A particle in an undecomino

· A B · ·
· C D E F
G H I · ·
· J K · ·

A to K are unit squares. Bound the lowest eigenvalue λ of the continuum −∇² in the lettered region, with ψ = 0 on its walls. How is the kinetic energy shared between the directions?

Bounds, including the ranges in percent, are rounded outwards (lower ones down, upper ones up). Gaps and those ranges come from the printed bounds.

Enlarging the region lowers λ, so the enclosing 5×4 box gives λ ≥ π²(1/25 + 1/16) ≥ 1.011. Rounding it into a disc of the same area 11 also lowers it (Faber–Krahn), so λ ≥ 2.4048²π/11 ≥ 1.651. Along a wall-to-wall chord of length ℓ, the kinetic energy is at least π²/ℓ² per unit probability. Summed over the axis-parallel chords through a point, 1/ℓ² is 1/16 + 1/16 = 1/8 in C and D; 1/16 + 1/9 = 25/144 in H and I; 1/16 + 1/4 = 5/16 in A, B, J and K; 1/16 + 1 = 17/16 in E and F; 1/9 + 1 = 10/9 in G. So λ ≥ π²/8 ≥ 1.233.

The inscribed 2×4 rectangle ABCDHIJK gives λ ≤ 5π²/16 ≤ 3.085. A better trial state mixes the normalized ground states of three rectangles, each extended by zero: u₁ on ABCDHIJK (2×4, level 3.085), u₂ on CDEF (4×1, level 10.49) and u₃ on GHI (3×1, level 10.97). Where they overlap, (∫uᵢuⱼ, ∫∇uᵢ·∇uⱼ) is (0.347, 0.430) for u₁u₂; (0.469, 0.805) for u₁u₃. These are rounded to the safe side, and ψ = 10u₁ + u₂ + u₃ has ∫ψ² ≥ 118.32 and ∫|∇ψ|² ≤ 354.66, so λ ≤ 2.998.

Hersch's method gives each shared edge its own number p, and adds p∫ψ² over that edge to the energy on one side and −p∫ψ² on the other, which changes nothing in total. Each square then separates into intervals with these Robin coefficients at their ends (∞ at walls), and λ is at least the lowest square's level. The table gives each interval's two coefficients and its ground state, with rounded constants and coordinates measured within the square, and adds up the exact levels, each rounded down.

square | x ends: ground state | y ends: ground state | level ≥
A | (∞, −0.2): sin(1.43x) | (−0.8, ∞): sin(0.759(1−y)) | 2.050 + 0.576 = 2.626
B | (0.2, ∞): sin(1.69(1−x)) | (−1.1, ∞): sinh(0.553(1−y)) | 2.851 − 0.307 = 2.544
C | (∞, 0): sin(πx/2) | (−0.4, 0.8): sin(0.266(1−y) + 0.32) | 2.467 + 0.070 = 2.537
D | (0, 2.7): cos(1.16x) | (0.4, 1.1): cos(1.12y − 0.34) | 1.354 + 1.253 = 2.607
E | (−2.7, 2.7): exp(−2.7x) | (∞, ∞): sin(πy) | −7.290 + 9.869 = 2.579
F | (−2.7, ∞): sinh(2.67(1−x)) | (∞, ∞): sin(πy) | −7.153 + 9.869 = 2.716
G | (∞, −2.7): sinh(2.67x) | (∞, ∞): sin(πy) | −7.153 + 9.869 = 2.716
H | (2.7, 0): cos(1.16(1−x)) | (1.1, 0.4): cos(1.12y − 0.78) | 1.354 + 1.253 = 2.607
I | (0, ∞): cos(πx/2) | (0.8, −0.4): sin(0.266y + 0.32) | 2.467 + 0.070 = 2.537
J | (∞, 0.2): sin(1.69x) | (∞, −1.1): sinh(0.553y) | 2.851 − 0.307 = 2.544
K | (−0.2, ∞): sin(1.43(1−x)) | (∞, −0.8): sin(0.759y) | 2.050 + 0.576 = 2.626

Hence λ ≥ 2.537, set by C and I. Subdividing tightens this. Each row below uses the optimal p on its grid for the lower bound, and Rayleigh–Ritz with piecewise biquadratic functions for the upper one. Graded parts grow as 1:3:5:… from both ends.

parts per side | numbers p | functions | lower | upper | gap/upper | time
1 | 13 | 27 | 2.584 | 2.781 | 7.1% | 6 ms
2 equal | 70 | 141 | 2.625 | 2.753 | 4.6% | 10 ms
4 equal | 316 | 633 | 2.678 | 2.741 | 2.3% | 30 ms
8 equal | 1336 | 2673 | 2.708 | 2.736 | 1.0% | 0.1 s
8 graded | 1336 | 2673 | 2.720 | 2.734 | 0.51% | 90 ms
16 graded | 5488 | 10977 | 2.7293 | 2.7331 | 0.14% | 0.4 s

The certificate's 2.537 closes 82% of the gap between Faber–Krahn's 1.651 and the upper bound 2.7331.

Let T be the ground state's kinetic energy along the x axis. Multiplying that term by t is the same as dividing lengths along the axis by √t, and the new level is at most 2.7331 + (t − 1)T.

t | lower | upper | hence
0.25 | 1.1896 | 1.1908 | T ≤ 2.06
0.64 | 2.0147 | 2.0184 | T ≤ 2.00
0.81 | 2.3562 | 2.3612 | T ≤ 1.99
1.21 | 3.1239 | 3.1319 | T ≥ 1.86
1.44 | 3.5448 | 3.5547 | T ≥ 1.84
4 | 7.464 | 7.495 | T ≥ 1.57

With 2.7293 ≤ λ ≤ 2.7331, T is 68% to 73% of λ along x (the best trial state has 70.6%).